Which types of cubic operator raise the lower bound

Example 1: carbonyl selenide, in def2-SVP

Carbonyl selenide (COSe, SMILES O=C=[Se]). Its nuclei are fixed at these points, in Å:
O 0 0 2.143
C 0 0 0.989
Se 0 0 −0.679
We keep 16 electrons in 44 localized RHF/def2-SVP orbitals, and freeze 32 core electrons. Filled in Hartree–Fock: 1 = sp(O), 2 = σ(O–C), 3 = πx(O–C), 4 = πy(O–C), 5 = σ(C–Se), 6 = πx(C–Se), 7 = πy(C–Se), 8 = s(Se). Empty: 9 = σ*(O–C), 10 = πx*(O–C–Se), 11 = πy*(O–C–Se), 12 = σ*(C–Se). Outer (empty, and beyond the valence shells): 13–21 = s, px, py, pz, dxy, dyz, dz², dxz, dx²−y² on O; 22–30 = s, px, py, pz, dxy, dyz, dz², dxz, dx²−y² on C; 31–44 = s, px, py, pz, dxy, dyz, dz², dxz, dx²−y², dxy′, dyz′, dz²′, dxz′, dx²−y²′ on Se.

H is the Hamiltonian in these orbitals, defined by its integrals rounded to doubles, and E₀ is its lowest singlet energy, in this finite basis and not the continuum. Energies are in millihartree, measured from the Hartree–Fock energy, rounded to −2512.19260 hartree. Hartree–Fock means the solution that our iterations reach, which need not be the lowest. Bounds are proved, rounding errors included, and other numbers are only computed. The bounds are rounded outwards, and the windows between them come from the printed numbers, as do percentages. A solve can stop short of its optimum, usually by under 0.1 millihartree, so two solves of the same program can differ slightly.

A lower bound L comes from a semidefinite program that writes H − L as a sum of squares, plus terms that vanish at this electron number and spin. The P, Q and G conditions supply the squares O†O in which O is a sum of terms a_p a_q (P), of terms a†_p a†_q (Q), or of terms a†_p a_q and a constant (G). The T2′ condition supplies (C + u)†(C + u) + (C + v)(C + v)†, whose three-body parts cancel. Here C is a sum of cubic terms a†_p a_q a_r, and u and v are sums of single annihilators. We use the doublet part of T2′, in which C has spin ½ and is a sum of terms E_pq a_r, where E_pq = a†_p↑ a_q↑ + a†_p↓ a_q↓. The dual program minimizes the energy over one- and two-electron density matrices that give the vanishing terms a zero mean and no allowed square a negative one. No real state need have these relaxed density matrices. A square's mean is a quadratic form in its coefficients, so each condition says that this form's matrix has no negative eigenvalue. To write it, we normal-order the terms with respect to Hartree–Fock, and count distinct products of spin-orbital operators as orthonormal.

An upper bound comes from a trial state, for which we try two or more choices of orbitals and starting point, suggested by a rough solve with T2′, and keep the most promising. Apart from the bound, we compute the state's second-order perturbation correction, from a random sample of its terms if there are too many to sum.

A selected-CI trial state of about 500,000 determinants in localized orbitals gives E₀ ≤ −428.4, and second-order perturbation theory would lower its energy by 16.8. P, Q and G give E₀ ≥ −586.2, so the window between the bounds is 157.8 wide.

The whole T2′ matrix has rows for 44³ = 85184 index triples pqr. It gives E₀ ≥ −453.4, a window of 25.0. We now build it up by type, with u and v ranging over all orbitals. We sort the orbitals into classes: n = 1, 8 (filled, on one atom); f = 2–7 (other filled); e = 9–12 (empty valence); o = 13–44 (outer). A pattern such as o†no stands for the terms a†_p a_q a_r with p in o, one of q and r in n and the other in o, and ∗ is any orbital. Each round tries adding each of several patterns, and keeps the one that gains most per new triple. We stop after 11 rounds, or sooner if we have 94% of the whole matrix's gain or fewer than three candidates.

Before trying a change, we find the lowest and the fifth-lowest eigenvalue of the enlarged T2′ matrix at the present relaxed density matrices, in thousandths. A negative eigenvalue is a violation, and any above −0.05 is shown as 0.

We consider the patterns with at most one ∗. A round's candidates are all those that would add something, counting as one any that would add the same triples. If that makes 20 or more, we cut them down to those that would add at least 10% to our triples. If there are more than twelve candidates, we make a quick estimate of the lowest eigenvalue with each, and try the seven with the lowest ratio of that to (new triples)^0.6, and four others at random.

Round 1. We try 11 of the 66 candidates.
pattern | new triples | lowest eigenvalue | fifth
f†fe | 288 | −6.3 | −2.7
f†f∗ | 2952 | −9.9 | −5.5
f†ee | 96 | 0 | 0
f†e∗ | 2016 | −9.1 | −4.6
e†ff | 144 | −1.0 | 0
e†f∗ | 1968 | −6.2 | −3.9
e†e∗ | 1344 | −2.4 | 0
∗†nn | 176 | 0 | 0
∗†ff | 1584 | −10.8 | −2.4
∗†fe | 2112 | −7.9 | −4.3
∗†eo | 11264 | −1.5 | −0.8
Gains (here and below, from the unrounded bounds), largest first: ∗†ff 5.7, f†f∗ 2.0, f†e∗ 1.9, ∗†fe 1.2, e†f∗ 1.1, ∗†eo 0.44, f†fe 0.41, e†e∗ 0.02, f†ee 0.00, e†ff 0.00, ∗†nn 0.00.
We add ∗†ff, which makes 1584 triples and gives E₀ ≥ −580.5, a window of 152.1.

Round 2, with ∗†ff. We try 11 of the 47 candidates.
pattern | new triples | lowest eigenvalue | fifth
n†n∗ | 344 | −7.0 | −1.3
f†fe | 288 | −10.2 | −6.1
f†e∗ | 2016 | −15.0 | −11.1
f†o∗ | 10752 | −13.4 | −6.7
e†n∗ | 688 | −7.6 | −3.3
e†fe | 192 | −6.8 | −2.7
o†nf | 768 | −6.8 | −1.3
o†oo | 32768 | −3.3 | −2.3
∗†nn | 176 | −3.2 | −1.6
∗†nf | 1056 | −12.6 | −4.9
∗†ne | 704 | −8.3 | −1.8
Gains, largest first: ∗†nf 19.4, f†e∗ 10.6, f†o∗ 9.2, e†n∗ 6.9, o†oo 6.6, o†nf 6.1, ∗†ne 3.6, f†fe 3.3, n†n∗ 3.2, ∗†nn 2.2, e†fe 2.0.
We add ∗†nf, which makes 2640 triples and gives E₀ ≥ −561.1, a window of 132.7.

Round 3, with ∗†ff and ∗†nf. We try 11 of the 42 candidates.
pattern | new triples | lowest eigenvalue | fifth
n†n∗ | 296 | −5.5 | −1.6
n†eo | 512 | −1.9 | −0.5
n†e∗ | 672 | −6.5 | −3.6
n†oo | 2048 | −2.5 | −0.5
f†no | 768 | −1.4 | −0.5
f†fe | 288 | −10.2 | −5.1
f†e∗ | 2016 | −13.8 | −11.0
e†e∗ | 1344 | −8.4 | −4.3
∗†ne | 704 | −6.2 | −2.5
∗†fe | 2112 | −13.1 | −8.6
∗†ee | 704 | −8.2 | −3.1
Gains, largest first: ∗†fe 21.7, f†e∗ 12.0, e†e∗ 8.1, ∗†ne 4.7, n†n∗ 4.6, f†fe 4.4, ∗†ee 4.3, n†e∗ 2.7, f†no 1.7, n†oo 0.29, n†eo 0.23.
We add n†n∗, which makes 2936 triples and gives E₀ ≥ −556.6, a window of 128.2.

Round 4, with ∗†ff, ∗†nf and n†n∗. We try 11 of the 40 candidates.
pattern | new triples | lowest eigenvalue | fifth
n†e∗ | 640 | −3.9 | −1.9
f†n∗ | 888 | −1.8 | −0.8
f†f∗ | 2592 | −11.2 | −7.2
f†e∗ | 2016 | −13.1 | −10.4
e†fo | 1536 | −4.8 | −1.9
e†f∗ | 1728 | −8.7 | −4.7
e†e∗ | 1344 | −8.0 | −4.2
o†f∗ | 13824 | −7.3 | −5.1
∗†fe | 2112 | −12.7 | −8.6
∗†ee | 704 | −7.6 | −2.6
∗†eo | 11264 | −6.7 | −4.8
Gains, largest first: o†f∗ 23.9, ∗†fe 22.9, f†e∗ 12.3, ∗†eo 10.8, e†f∗ 9.5, f†f∗ 8.4, e†e∗ 7.7, ∗†ee 4.1, e†fo 3.3, f†n∗ 3.2, n†e∗ 1.2.
We add ∗†fe, which makes 5048 triples and gives E₀ ≥ −533.6, a window of 105.2.

Round 5, with ∗†ff, ∗†nf, n†n∗ and ∗†fe. We try 11 of the 34 candidates.
pattern | new triples | lowest eigenvalue | fifth
n†fo | 768 | −1.1 | −0.5
n†e∗ | 544 | −2.2 | −0.8
f†eo | 1536 | −4.1 | −1.7
f†e∗ | 1728 | −6.6 | −3.0
f†o∗ | 10752 | −9.2 | −5.6
e†no | 512 | −2.2 | −0.8
e†n∗ | 592 | −2.6 | −1.3
e†fo | 1536 | −5.3 | −2.0
∗†ne | 672 | −1.3 | −1.1
∗†ee | 704 | −4.0 | −2.5
∗†oo | 45056 | −6.7 | −3.8
Gains, largest first: ∗†oo 21.7, f†o∗ 17.6, f†e∗ 8.4, e†fo 6.8, e†n∗ 5.6, ∗†ee 5.2, ∗†ne 4.4, f†eo 3.8, e†no 1.9, n†fo 1.3, n†e∗ 0.90.
We add e†n∗, which makes 5640 triples and gives E₀ ≥ −528.1, a window of 99.7.

Round 6, with ∗†ff, ∗†nf, n†n∗, ∗†fe and e†n∗. We try 11 of the 28 candidates.
pattern | new triples | lowest eigenvalue | fifth
n†o∗ | 3328 | −5.9 | −2.3
f†eo | 1536 | −4.2 | −1.4
f†e∗ | 1728 | −6.1 | −2.6
f†o∗ | 10752 | −8.5 | −4.9
e†fo | 1536 | −5.1 | −1.9
e†e∗ | 1088 | −2.8 | −1.0
o†eo | 8192 | −4.0 | −3.1
o†oo | 32768 | −2.5 | −2.1
∗†ne | 608 | −1.3 | −1.0
∗†no | 4864 | −2.6 | −2.1
∗†ee | 704 | −4.2 | −2.6
Gains, largest first: o†oo 17.1, f†o∗ 16.5, f†e∗ 9.1, o†eo 9.0, e†fo 7.3, ∗†no 6.2, ∗†ee 5.3, f†eo 4.3, n†o∗ 3.7, ∗†ne 3.6, e†e∗ 1.8.
We add ∗†ee, which makes 6344 triples and gives E₀ ≥ −522.7, a window of 94.3.

Round 7, with ∗†ff, ∗†nf, n†n∗, ∗†fe, e†n∗ and ∗†ee. We try 11 of the 25 candidates.
pattern | new triples | lowest eigenvalue | fifth
n†fo | 768 | −1.0 | −0.7
n†o∗ | 3328 | −6.3 | −2.5
f†eo | 1536 | −4.6 | −1.9
f†e∗ | 1632 | −4.6 | −2.0
f†o∗ | 10752 | −10.3 | −6.0
e†fo | 1536 | −4.5 | −2.0
e†o∗ | 6656 | −5.3 | −2.6
o†no | 4096 | −2.9 | −1.8
∗†fo | 16896 | −7.9 | −5.1
∗†eo | 11264 | −6.4 | −4.4
∗†oo | 45056 | −6.5 | −4.6
Gains, largest first: ∗†fo 31.4, ∗†oo 24.4, f†o∗ 20.2, ∗†eo 15.9, e†o∗ 10.6, e†fo 7.9, f†e∗ 7.6, f†eo 6.1, o†no 5.8, n†o∗ 4.2, n†fo 1.0.
We add e†fo, which makes 7880 triples and gives E₀ ≥ −514.8, a window of 86.4.

Round 8, with ∗†ff, ∗†nf, n†n∗, ∗†fe, e†n∗, ∗†ee and e†fo. We try 11 of the 22 candidates.
pattern | new triples | lowest eigenvalue | fifth
n†oo | 2048 | −1.6 | −0.6
n†o∗ | 3328 | −4.9 | −1.6
f†n∗ | 888 | −0.8 | −0.3
f†eo | 1536 | −2.4 | −0.9
f†e∗ | 1632 | −2.4 | −0.9
f†o∗ | 10752 | −7.7 | −4.6
e†eo | 1024 | −0.5 | −0.2
o†fo | 12288 | −5.5 | −3.5
o†eo | 8192 | −4.2 | −2.7
o†e∗ | 8704 | −4.3 | −2.8
o†oo | 32768 | −2.4 | −1.9
Gains, largest first: o†fo 20.4, o†oo 17.0, f†o∗ 16.6, o†e∗ 9.6, o†eo 7.3, n†o∗ 4.6, f†e∗ 4.3, f†eo 3.6, f†n∗ 2.5, n†oo 1.6, e†eo 1.5.
We add f†n∗, which makes 8768 triples and gives E₀ ≥ −512.3, a window of 83.9.

Round 9, with ∗†ff, ∗†nf, n†n∗, ∗†fe, e†n∗, ∗†ee, e†fo and f†n∗. We try 11 of the 19 candidates.
pattern | new triples | lowest eigenvalue | fifth
n†o∗ | 3328 | −4.5 | −1.5
f†eo | 1536 | −2.4 | −0.9
f†oo | 6144 | −3.1 | −2.0
f†o∗ | 9984 | −7.3 | −4.5
e†o∗ | 5120 | −1.1 | −0.4
o†n∗ | 4736 | −2.6 | −2.2
o†fo | 12288 | −5.5 | −2.9
o†eo | 8192 | −4.1 | −2.5
o†e∗ | 8704 | −4.2 | −2.6
∗†fo | 15360 | −5.7 | −3.2
∗†eo | 11264 | −4.4 | −3.5
Gains, largest first: o†n∗ 23.2, ∗†fo 23.2, o†fo 20.1, f†o∗ 15.5, ∗†eo 12.9, o†e∗ 9.8, o†eo 7.5, f†oo 6.5, n†o∗ 3.9, f†eo 3.6, e†o∗ 2.7.
We add o†n∗, which makes 13504 triples and gives E₀ ≥ −489.1, a window of 60.7.

Round 10, with ∗†ff, ∗†nf, n†n∗, ∗†fe, e†n∗, ∗†ee, e†fo, f†n∗ and o†n∗. We try 11 of the 18 candidates.
pattern | new triples | lowest eigenvalue | fifth
n†eo | 512 | −0.8 | −0.4
f†eo | 1536 | −1.9 | −0.6
f†o∗ | 9984 | −5.9 | −3.4
e†oo | 4096 | −0.1 | −0.1
e†o∗ | 5120 | −0.6 | −0.3
o†fo | 12288 | −4.9 | −3.2
o†eo | 8192 | −3.9 | −2.2
o†oo | 32768 | −1.6 | −1.1
o†o∗ | 53248 | −5.3 | −4.8
∗†fo | 15360 | −5.1 | −3.3
∗†eo | 11264 | −4.1 | −2.9
Gains, largest first: o†o∗ 24.0, ∗†fo 21.7, o†fo 18.6, f†o∗ 13.4, ∗†eo 10.8, o†eo 5.2, o†oo 5.2, f†eo 3.6, e†o∗ 2.2, n†eo 0.99, e†oo 0.89.
We add f†eo, which makes 15040 triples and gives E₀ ≥ −485.5, a window of 57.1.

Round 11, with ∗†ff, ∗†nf, n†n∗, ∗†fe, e†n∗, ∗†ee, e†fo, f†n∗, o†n∗ and f†eo. We try 11 of the 17 candidates.
pattern | new triples | lowest eigenvalue | fifth
n†eo | 512 | −0.5 | −0.3
n†oo | 2048 | −0.5 | −0.3
n†o∗ | 3328 | −1.9 | −0.7
f†oo | 6144 | −3.5 | −1.3
f†o∗ | 8448 | −3.9 | −1.7
e†eo | 1024 | −0.4 | −0.2
o†fo | 12288 | −4.9 | −3.5
o†eo | 8192 | −3.2 | −2.0
o†o∗ | 53248 | −5.3 | −4.2
∗†fo | 15360 | −5.1 | −3.6
∗†eo | 9728 | −3.5 | −2.1
Gains, largest first: o†o∗ 23.4, ∗†fo 21.1, o†fo 18.7, f†o∗ 9.8, ∗†eo 7.2, f†oo 6.1, o†eo 4.9, n†o∗ 2.9, e†eo 1.3, n†eo 1.2, n†oo 0.75.
We add n†eo, which makes 15552 triples and gives E₀ ≥ −484.3, a window of 55.9.

So 18% of the triples gain 101.9 of the possible 132.8, or 77%.

Example 2: carbonyl selenide with its O–C bond stretched to 1.60 Å, in 6-31G

The definitions and methods carry over from above, with every symbol now referring to this example.

Carbonyl selenide (COSe, SMILES O=C=[Se]), with its O–C bond stretched from 1.15 to 1.60 Å. Its nuclei are fixed at these points, in Å:
O 0 0 2.514
C 0 0 0.914
Se 0 0 −0.753
We keep 16 electrons in 29 localized RHF/6-31G orbitals, and freeze 32 core electrons. Filled in Hartree–Fock: 1 = s(O), 2 = px(O), 3 = py(O), 4 = σ(O–C), 5 = σ(C–Se), 6 = πx(C–Se), 7 = πy(C–Se), 8 = s(Se). Empty: 9 = σ*(O–C), 10 = σ*(C–Se), 11 = πx*(C–Se), 12 = πy*(C–Se). Outer (empty, and beyond the valence shells): 13–16 = s, px, py, pz on O; 17–20 = s, px, py, pz on C; 21–29 = s, px, py, pz, dxy, dyz, dz², dxz, dx²−y² on Se.

Energies are in millihartree, measured from the Hartree–Fock energy, rounded to −2511.99031 hartree.

A selected-CI trial state of about 2 million determinants in natural orbitals gives E₀ ≤ −341.0, and second-order perturbation theory would lower its energy by 2.3. P, Q and G give E₀ ≥ −433.0, so the window between the bounds is 92.0 wide.

The whole T2′ matrix has rows for 29³ = 24389 index triples pqr. It gives E₀ ≥ −349.6, a window of 8.6. We now build it up by type, with u and v ranging over all orbitals. We sort the orbitals into classes: n = 1–3, 8 (filled, on one atom); f = 4–7 (other filled); e = 9–29 (empty). A pattern such as e†ne stands for the terms a†_p a_q a_r with p in e, one of q and r in n and the other in e, and ∗ is any orbital.

We consider the patterns with at most one ∗. A round's candidates are those that hold under 45% of all triples and would add something, counting as one any that would add the same triples. If that makes 20 or more, we cut them down to those that would add at least 10% to our triples, or at least 2% of all triples.

Round 1. We try 11 of the 31 candidates.
pattern | new triples | lowest eigenvalue | fifth
n†n∗ | 864 | −1.0 | 0
n†e∗ | 3108 | −8.2 | −3.5
f†fe | 672 | −4.4 | −3.7
f†f∗ | 864 | −6.9 | −4.7
f†ee | 1764 | −14.2 | 0
f†e∗ | 3108 | −16.7 | −8.6
e†nf | 672 | −0.2 | 0
e†ff | 336 | −1.8 | 0
e†fe | 3528 | −5.2 | −2.0
e†f∗ | 4536 | −12.0 | −4.0
∗†ff | 464 | −2.9 | 0
Gains (here and below, from the unrounded bounds), largest first: e†f∗ 7.9, f†e∗ 6.6, f†ee 2.8, n†e∗ 2.7, e†fe 1.7, f†f∗ 0.75, f†fe 0.38, ∗†ff 0.23, e†ff 0.13, n†n∗ 0.03, e†nf 0.00.
We add f†e∗, which makes 3108 triples and gives E₀ ≥ −426.4, a window of 85.4.

Round 2, with f†e∗. We try 11 of the 19 candidates.
pattern | new triples | lowest eigenvalue | fifth
n†ne | 672 | −9.2 | −3.4
n†n∗ | 864 | −14.4 | −9.9
n†fe | 672 | −7.4 | −4.5
n†f∗ | 864 | −12.5 | −5.0
n†ee | 1764 | −24.7 | −7.4
n†e∗ | 3108 | −29.6 | −12.5
e†ee | 9261 | −11.1 | −5.8
∗†nn | 464 | −9.9 | −4.0
∗†nf | 928 | −10.2 | −6.5
∗†ff | 464 | −10.4 | −3.3
∗†fe | 4200 | −11.8 | −7.3
Gains, largest first: n†e∗ 24.2, n†ee 15.4, ∗†fe 11.2, n†n∗ 10.7, e†ee 10.7, ∗†nn 7.2, n†f∗ 6.3, ∗†nf 6.3, ∗†ff 4.3, n†ne 3.7, n†fe 2.1.
We add ∗†nn, which makes 3572 triples and gives E₀ ≥ −419.2, a window of 78.2.

Round 3, with f†e∗ and ∗†nn. We try 11 of the 16 candidates.
pattern | new triples | lowest eigenvalue | fifth
n†n∗ | 800 | −11.5 | −4.2
n†f∗ | 864 | −10.0 | −3.7
n†ee | 1764 | −23.1 | −6.2
n†e∗ | 3108 | −27.4 | −9.8
e†nf | 672 | −9.5 | −3.3
e†ne | 3528 | −8.7 | −4.7
e†fe | 3528 | −8.7 | −6.1
e†f∗ | 4536 | −21.9 | −10.7
∗†nf | 928 | −11.2 | −9.6
∗†ne | 4200 | −13.1 | −6.2
∗†ff | 464 | −8.3 | −4.8
Gains, largest first: e†f∗ 26.7, n†e∗ 21.5, ∗†ne 14.9, n†ee 13.7, e†fe 11.0, ∗†nf 10.5, e†ne 10.4, n†n∗ 7.0, e†nf 6.4, n†f∗ 5.8, ∗†ff 5.3.
We add ∗†ff, which makes 4036 triples and gives E₀ ≥ −413.8, a window of 72.8.

Round 4, with f†e∗, ∗†nn and ∗†ff. We try 11 of the 17 candidates.
pattern | new triples | lowest eigenvalue | fifth
n†nf | 128 | −7.3 | −1.3
n†n∗ | 800 | −10.0 | −6.8
n†f∗ | 800 | −9.2 | −2.9
n†ee | 1764 | −20.0 | −5.9
n†e∗ | 3108 | −23.9 | −10.7
f†nf | 128 | −2.7 | −1.7
e†nf | 672 | −11.5 | −3.5
e†n∗ | 4200 | −17.2 | −6.5
e†fe | 3528 | −8.0 | −5.6
∗†nf | 928 | −13.5 | −9.8
∗†ne | 4200 | −11.7 | −6.8
Gains, largest first: e†n∗ 24.3, n†e∗ 20.7, ∗†ne 16.2, ∗†nf 14.3, e†fe 13.2, n†ee 12.6, e†nf 10.1, n†n∗ 6.9, n†f∗ 4.6, n†nf 2.8, f†nf 1.3.
We add n†nf, which makes 4164 triples and gives E₀ ≥ −411.1, a window of 70.1.

Round 5, with f†e∗, ∗†nn, ∗†ff and n†nf. We try 11 of the 14 candidates.
pattern | new triples | lowest eigenvalue | fifth
n†ne | 672 | −6.8 | −2.3
n†ee | 1764 | −19.7 | −5.3
n†e∗ | 3108 | −24.1 | −9.3
f†nf | 128 | −2.0 | −1.0
e†nf | 672 | −9.1 | −2.6
e†ne | 3528 | −11.9 | −4.7
e†n∗ | 4200 | −14.7 | −6.7
e†fe | 3528 | −8.2 | −5.2
e†ee | 9261 | −10.0 | −5.7
∗†nf | 800 | −10.1 | −3.3
∗†ne | 4200 | −13.5 | −5.7
Gains, largest first: e†n∗ 25.2, n†e∗ 20.2, ∗†ne 17.3, e†ee 14.0, e†ne 12.6, n†ee 12.4, e†fe 12.4, ∗†nf 11.5, e†nf 9.9, n†ne 4.2, f†nf 1.1.
We add e†nf, which makes 4836 triples and gives E₀ ≥ −401.2, a window of 60.2.

Round 6, with f†e∗, ∗†nn, ∗†ff, n†nf and e†nf.
pattern | new triples | lowest eigenvalue | fifth
n†ne | 672 | −6.7 | −1.5
n†fe | 672 | −2.3 | −1.0
n†ee | 1764 | −14.1 | −3.4
n†e∗ | 3108 | −18.6 | −6.8
f†nf | 128 | −2.5 | −1.6
e†ne | 3528 | −11.3 | −4.6
e†fe | 3528 | −7.7 | −5.5
e†ee | 9261 | −9.9 | −5.2
∗†ne | 4200 | −13.9 | −5.9
∗†fe | 4200 | −8.1 | −5.9
Gains, largest first: ∗†ne 19.8, n†e∗ 17.0, ∗†fe 16.8, e†ne 15.3, e†fe 14.2, e†ee 13.9, n†ee 9.4, n†ne 4.2, f†nf 1.6, n†fe 1.6.
We add f†nf, which makes 4964 triples and gives E₀ ≥ −399.6, a window of 58.6.

Round 7, with f†e∗, ∗†nn, ∗†ff, n†nf, e†nf and f†nf.
pattern | new triples | lowest eigenvalue | fifth
n†ne | 672 | −6.3 | −1.4
n†fe | 672 | −1.4 | −0.7
n†ee | 1764 | −13.1 | −3.5
n†e∗ | 3108 | −16.4 | −6.1
e†ne | 3528 | −10.1 | −5.0
e†fe | 3528 | −8.1 | −5.8
e†ee | 9261 | −9.5 | −5.0
∗†ne | 4200 | −12.3 | −6.4
∗†fe | 4200 | −8.3 | −6.1
Gains, largest first: ∗†ne 20.6, ∗†fe 17.1, n†e∗ 16.1, e†ne 15.8, e†fe 15.0, e†ee 13.9, n†ee 9.0, n†ne 4.2, n†fe 1.3.
We add n†ne, which makes 5636 triples and gives E₀ ≥ −395.4, a window of 54.4.

Round 8, with f†e∗, ∗†nn, ∗†ff, n†nf, e†nf, f†nf and n†ne.
pattern | new triples | lowest eigenvalue | fifth
n†fe | 672 | −4.7 | −0.9
n†ee | 1764 | −12.7 | −3.7
n†e∗ | 2436 | −13.7 | −4.3
e†ne | 3528 | −11.7 | −4.2
e†fe | 3528 | −8.5 | −5.1
e†ee | 9261 | −8.7 | −4.4
∗†fe | 4200 | −8.8 | −5.6
Gains, largest first: ∗†fe 18.3, e†ne 16.4, e†fe 15.7, e†ee 13.6, n†e∗ 11.9, n†ee 9.7, n†fe 2.1.
We add n†ee, which makes 7400 triples and gives E₀ ≥ −385.7, a window of 44.7.

Round 9, with f†e∗, ∗†nn, ∗†ff, n†nf, e†nf, f†nf, n†ne and n†ee.
pattern | new triples | lowest eigenvalue | fifth
n†fe | 672 | −2.9 | −0.9
e†ne | 3528 | −6.5 | −4.5
e†fe | 3528 | −7.5 | −4.9
e†ee | 9261 | −9.1 | −4.7
∗†fe | 4200 | −8.3 | −5.3
Gains, largest first: e†ee 16.5, ∗†fe 15.8, e†fe 13.3, e†ne 12.9, n†fe 2.2.
We add e†fe, which makes 10928 triples and gives E₀ ≥ −372.4, a window of 31.4.

Round 10, with f†e∗, ∗†nn, ∗†ff, n†nf, e†nf, f†nf, n†ne, n†ee and e†fe.
pattern | new triples | lowest eigenvalue | fifth
n†fe | 672 | −2.6 | −0.9
e†ne | 3528 | −6.6 | −4.2
e†ee | 9261 | −5.5 | −3.7
Gains, largest first: e†ne 14.7, e†ee 11.4, n†fe 2.5.
We add e†ne, which makes 14456 triples and gives E₀ ≥ −357.7, a window of 16.7.

So 59% of the triples gain 75.3 of the possible 83.4, or 90%.

Example 3: malonaldehyde enol with its C2–C3 bond stretched to 2.20 Å, in the valence orbitals of 6-31G

The definitions and methods carry over from above, with every symbol now referring to this example.

Malonaldehyde enol (C₃H₄O₂, SMILES O=C/C=C\O, with its heavy atoms numbered from the left), with its C2–C3 bond stretched from 1.45 to 2.20 Å. Its nuclei are fixed at these points, in Å:
O1 0.479 −2.577 0
C2 0.649 −1.382 0
C3 −0.95 0.129 0
C4 −0.755 1.459 0
O5 0.401 2.118 0
H6 1.687 −0.975 0
H7 −1.959 −0.249 0
H8 −1.593 2.145 0
H9 1.155 1.51 0
We keep 28 electrons in 24 localized RHF/6-31G valence orbitals, freeze 10 core electrons and leave out everything beyond the span of the intrinsic atomic orbitals (built on a minimal ANO-RCC basis). Filled in Hartree–Fock: 1 = sp(O1), 2 = p(O1), 3 = σ(O1–C2), 4 = πz(O1–C2), 5 = σ(C2–C3), 6 = σ(C2–H6), 7 = σ(C3–C4), 8 = πz(C3–C4), 9 = σ(C3–H7), 10 = σ(C4–O5), 11 = σ(C4–H8), 12 = sp(O5), 13 = pz(O5), 14 = σ(O5–H9). Empty: 15 = σ*(O1–C2), 16 = πz*(O1–C2), 17 = σ*(C2–C3), 18 = σ*(C2–H6), 19 = σ*(C3–C4), 20 = πz*(C3–C4), 21 = σ*(C3–H7), 22 = σ*(C4–O5), 23 = σ*(C4–H8), 24 = σ*(O5–H9).

Energies are in millihartree, measured from the Hartree–Fock energy, rounded to −265.37452 hartree.

A selected-CI trial state of about 500,000 determinants in localized orbitals gives E₀ ≤ −329.6, and second-order perturbation theory would lower its energy by 2.1. P, Q and G give E₀ ≥ −429.4, so the window between the bounds is 99.8 wide.

The whole T2′ matrix has rows for 24³ = 13824 index triples pqr. It gives E₀ ≥ −336.0, a window of 6.4. We now build it up by type, with u and v ranging over all orbitals. We sort the orbitals into classes: π = 4, 8 (filled π); Π = 16, 20 (empty π); f = 1–3, 5–7, 9–14 (other filled); e = 15, 17–19, 21–24 (other empty). A pattern such as e†πe stands for the terms a†_p a_q a_r with p in e, one of q and r in π and the other in e, and ∗ is any orbital. Each round tries adding each of several patterns, and keeps the one that gains most.

We consider the patterns with at most one ∗. A round's candidates are those that hold under 45% of all triples and would add something, counting as one any that would add the same triples. If that makes 20 or more, we cut them down to those that would add at least 10% to our triples, or at least 2% of all triples. If there are more than twelve candidates, we make a quick estimate of the lowest eigenvalue with each, and try the seven with the lowest estimates, and four others at random.

Round 1. We try 11 of the 66 candidates.
pattern | new triples | lowest eigenvalue | fifth
π†ff | 288 | 0 | 0
π†f∗ | 864 | −5.2 | −3.7
Π†πf | 96 | 0 | 0
f†f∗ | 5184 | −12.5 | −9.4
f†e∗ | 3840 | −16.5 | −11.1
e†πf | 384 | 0 | 0
e†ff | 1152 | −11.3 | −5.1
e†f∗ | 3456 | −15.9 | −10.1
∗†ff | 3456 | −16.4 | −9.3
∗†fe | 4608 | −12.7 | −10.8
∗†ee | 1536 | −12.3 | −7.8
Gains (here and below, from the unrounded bounds), largest first: ∗†fe 20.6, f†e∗ 20.0, f†f∗ 17.6, e†f∗ 15.8, ∗†ff 11.5, ∗†ee 6.0, e†ff 5.8, π†f∗ 0.59, π†ff 0.00, Π†πf 0.00, e†πf 0.00.
We add ∗†fe, which makes 4608 triples and gives E₀ ≥ −408.7, a window of 79.1.

Round 2, with ∗†fe. We try 11 of the 28 candidates.
pattern | new triples | lowest eigenvalue | fifth
π†ff | 288 | −8.3 | −2.2
π†f∗ | 480 | −8.3 | −3.6
f†ee | 768 | −16.4 | −8.4
f†e∗ | 1536 | −17.6 | −9.0
e†π∗ | 736 | −3.9 | −2.3
e†ff | 1152 | −15.8 | −9.5
e†f∗ | 1920 | −16.1 | −9.8
∗†Πf | 1152 | −6.3 | −4.2
∗†Πe | 768 | −5.9 | −3.0
∗†ff | 3456 | −16.8 | −10.7
∗†ee | 1536 | −16.6 | −8.5
Gains, largest first: ∗†ff 26.3, e†f∗ 18.4, e†ff 17.9, ∗†ee 17.8, f†e∗ 15.2, f†ee 12.7, ∗†Πf 8.4, π†f∗ 6.7, ∗†Πe 5.2, e†π∗ 2.7, π†ff 1.1.
We add ∗†ff, which makes 8064 triples and gives E₀ ≥ −382.4, a window of 52.8.

Round 3, with ∗†fe and ∗†ff. We try 11 of the 21 candidates.
pattern | new triples | lowest eigenvalue | fifth
f†π∗ | 1104 | −5.1 | −3.6
f†Πf | 576 | −4.1 | −1.7
f†Π∗ | 1104 | −5.4 | −3.1
f†f∗ | 1152 | −6.1 | −2.9
e†πf | 384 | −2.9 | −0.7
e†ee | 512 | −4.0 | −2.1
e†e∗ | 1024 | −4.0 | −2.3
∗†πf | 1152 | −12.7 | −3.7
∗†Πf | 1152 | −6.0 | −3.9
∗†Πe | 768 | −5.5 | −2.4
∗†ee | 1536 | −7.7 | −3.5
Gains, largest first: ∗†πf 12.1, ∗†Πf 9.3, ∗†ee 9.3, f†Π∗ 6.6, ∗†Πe 6.4, f†π∗ 5.0, e†e∗ 4.6, e†ee 4.0, f†f∗ 3.1, f†Πf 1.8, e†πf 0.57.
We add ∗†πf, which makes 9216 triples and gives E₀ ≥ −370.2, a window of 40.6.

Round 4, with ∗†fe, ∗†ff and ∗†πf. We try 11 of the 16 candidates.
pattern | new triples | lowest eigenvalue | fifth
f†π∗ | 528 | −4.6 | −2.7
f†Πf | 576 | −4.8 | −2.2
f†Π∗ | 1104 | −5.7 | −3.2
f†ee | 768 | −2.9 | −1.6
f†e∗ | 1536 | −4.6 | −2.4
e†π∗ | 352 | −6.4 | −2.2
e†Π∗ | 736 | −6.2 | −4.3
e†e∗ | 1024 | −5.7 | −2.3
∗†Πf | 1152 | −6.6 | −4.4
∗†Πe | 768 | −6.4 | −2.4
∗†ee | 1536 | −6.6 | −3.5
Gains, largest first: ∗†ee 8.8, ∗†Πf 7.4, f†e∗ 6.7, f†Π∗ 6.3, e†Π∗ 4.7, ∗†Πe 4.5, f†π∗ 4.3, f†ee 4.3, e†e∗ 4.3, e†π∗ 4.2, f†Πf 2.0.
We add ∗†ee, which makes 10752 triples and gives E₀ ≥ −361.5, a window of 31.9.

Round 5, with ∗†fe, ∗†ff, ∗†πf and ∗†ee. We try 11 of the 13 candidates.
pattern | new triples | lowest eigenvalue | fifth
f†π∗ | 528 | −4.4 | −2.3
f†Πf | 576 | −3.1 | −1.3
f†Πe | 384 | −1.1 | −0.5
f†Π∗ | 1104 | −4.6 | −2.6
f†e∗ | 768 | −2.8 | −1.0
e†π∗ | 352 | −5.2 | −1.7
e†Π∗ | 736 | −5.1 | −2.7
e†e∗ | 512 | −3.0 | −1.2
∗†πe | 768 | −3.2 | −1.9
∗†Πf | 1152 | −5.4 | −3.1
∗†Πe | 768 | −5.6 | −1.8
Gains, largest first: ∗†Πe 7.4, f†Π∗ 6.1, ∗†Πf 6.0, ∗†πe 5.1, f†π∗ 3.7, e†Π∗ 3.5, e†π∗ 2.7, f†e∗ 2.2, f†Πf 1.5, f†Πe 1.4, e†e∗ 1.0.
We add ∗†Πe, which makes 11520 triples and gives E₀ ≥ −354.1, a window of 24.5.

Round 6, with ∗†fe, ∗†ff, ∗†πf, ∗†ee and ∗†Πe.
pattern | new triples | lowest eigenvalue | fifth
f†πe | 384 | −3.5 | −0.5
f†π∗ | 528 | −3.9 | −1.7
f†Πf | 576 | −3.5 | −1.0
f†Π∗ | 720 | −4.4 | −2.1
e†π∗ | 352 | −5.0 | −1.6
e†Πf | 384 | −2.9 | −0.6
e†Π∗ | 480 | −4.7 | −2.0
∗†πe | 768 | −4.2 | −2.3
∗†Πf | 1152 | −5.4 | −3.6
Gains, largest first: ∗†Πf 6.6, f†Π∗ 5.3, ∗†πe 4.4, f†π∗ 3.8, e†Π∗ 3.0, e†π∗ 2.7, f†Πf 1.7, f†πe 0.89, e†Πf 0.68.
We add ∗†Πf, which makes 12672 triples and gives E₀ ≥ −347.4, a window of 17.8.

Round 7, with ∗†fe, ∗†ff, ∗†πf, ∗†ee, ∗†Πe and ∗†Πf.
pattern | new triples | lowest eigenvalue | fifth
f†πe | 384 | −1.0 | −0.3
f†π∗ | 528 | −2.0 | −1.0
e†π∗ | 352 | −3.4 | −1.0
∗†πe | 768 | −4.1 | −1.4
Gains, largest first: f†π∗ 3.1, ∗†πe 2.9, e†π∗ 2.5, f†πe 0.70.
We add f†π∗, which makes 13200 triples and gives E₀ ≥ −344.3, a window of 14.7.

So 95% of the triples gain 85.1 of the possible 93.4, or 91%.